The lowest energy per electron in the pair-hopping model on a branched chain with four sites per cell

Spin-½ electrons move on an infinite one-dimensional lattice with sites A, B, C and D in each cell. Each cell's bonds, with the far end's cell offset in brackets, are of three types:
  α: A–C
  β: B–D
  γ: C–D, B–C(1)
Coordination numbers are 1 for A, 2 for B and D, and 3 for C.

  H = Σ_bonds [−t T_ij − W P_ij] + Σ_sites U d_i,

with T_ij = Σ_σ (c†_iσ c_jσ + h.c.), n_i = n_i↑ + n_i↓, d_i = n_i↑ n_i↓ and P_ij = c†_i↑ c†_i↓ c_j↓ c_j↑ + h.c. Here t = 1, W = −2 and U = 2. What is the least x = x_c for which H + xN ≥ 0 at every electron number N? Then −x_c is the infimum of the energy per electron.

Bounds are rounded outwards (lower ones down, upper ones up), and Lanczos's values of Δ up. Percentages come from the printed bounds.

A lower bound on x_c. A pair of energy Δ shows that x_c ≥ −Δ/2. At wave number k the one-electron levels solve ε⁴ − 4ε² + (2 cos k)ε + 1 = 0. Apply c†_B↑ c†_B↓ + 2 c†_C↑ c†_C↓ + c†_D↑ c†_D↓, summed over the cells R with phase exp(ikR) at k = 0, to the empty lattice. Lanczos's recursion from this state has the diagonal elements 16/3, 128/201, ≈−0.18009, ≈0.34135, ≈−0.42508 and squared couplings 134/9, 17148/4489, ≈4.5929, ≈4.4832. Numbers marked ≈ are rounded from exact fractions, which the later steps use. Two vectors give Δ = 200/67 − √(222784/40401 + 134/9) ≤ −1.5319, and further ones −2.7177, −3.2431 and −3.5574.
A larger basis has every configuration, up to translation, that H reaches in a few steps from a pair within one site. With 128 of them, the lowest Δ is about −4.242 at k = 0, −4.229 at π/6, −4.190 at π/3, −4.125 at π/2, −4.037 at 2π/3, −3.926 at 5π/6 and −3.806 at π. At k = 0 the proved bounds are:
steps | configurations | x_c is at least
1 | 12 | 1.0000
2 | 22 | 1.4637
3 | 32 | 1.7160
4 | 42 | 1.8623
6 | 64 | 2.0111
9 | 96 | 2.0889
12 | 128 | 2.1209
One electron at k = 0 has energy at most −2.1700, so x_c ≥ 2.17, which is better.

An upper bound. Spread the terms of one cell of H + xN over equivalent places in a cluster operator h, or in several (I, II, …). The whole is then a positive sum of symmetric copies of these, so if the empty state is lowest in each, it is an exact ground state. The table has the least x for which this was proved, with each type of term's total shared equally and with the shares optimized. In equal sharing, each of several clusters counts once for every symmetric copy that it has per cell. The equivalent sites are B ~ D. Sites are named by position, so B1 is site B of cell 1.
row | sites | bonds | equal weights | optimized | excess over 2.17 | seconds
(a) | A0 C0; B0 D0; B0 C1 | 1α; 1β; 1γ | 2.450 | 2.171 | 0.046% | <0.1
(b) | A0 C0 D0; B0 C0 D0 | 1α 1γ; 1β 1γ | 2.292 | 2.171 | 0.046% | <0.1
(c) | A0 B0 C0 D0 | 1α 1β 1γ | 2.415 | 2.171 | 0.046% | <0.1
(d) | B0 D0 A1 C1 D1 | 1α 1β 2γ | 2.272 | 2.171 | 0.046% | <0.1
(e) | A0 B0 C0 D0 A1 C1 | 2α 1β 2γ | 2.171 | 2.171 | 0.046% | 0.2
(f) | B0 D0 A1 B1 C1 D1 | 1α 2β 2γ | 2.415 | 2.171 | 0.046% | 0.2
(g) | A0 B0 C0 D0 A1 C1 D1 | 2α 1β 3γ | 2.347 | 2.171 | 0.046% | 0.8
(h) | B0 C0 D0 A1 B1 C1 D1 | 1α 2β 3γ | 2.526 | 2.171 | 0.046% | 0.9

Row (a), with sites numbered from 1 as listed, has bonds α 12 in I, β 12 in II and γ 12 in III. At x = 2.18, take
  h on I = −T_12 + 2 P_12 + 2 d_1 + 0.667 d_2 + 2.18 n_1 + 0.464 n_2.
  h on II = −T_12 + 2 P_12 + 2(d_1 + d_2)/2 + 2.01(n_1 + n_2)/2.
  h on III = −2 T_12 + 4 P_12 + 2 d_1 + 1.333 d_2 + 2.35 n_1 + 1.716 n_2.
With 1, 2, … electrons the lowest levels are all positive: about 0.004, 0.45, 3.48, 7.96 on I; 0.005, 1.01, 3.02, 6.02 on II; 0.008, 1.35, 5.66, 11.47 on III. So x_c ≤ 2.18. The table's 2.171 has a separate certificate, not shown, with less rounded coefficients.

Once optimized, all rows tie. Result: 2.17 ≤ x_c ≤ 2.171. So no larger complex can lie more than 0.001 per electron below the best of the trial states. The upper bound comes from the separate certificate for row (a).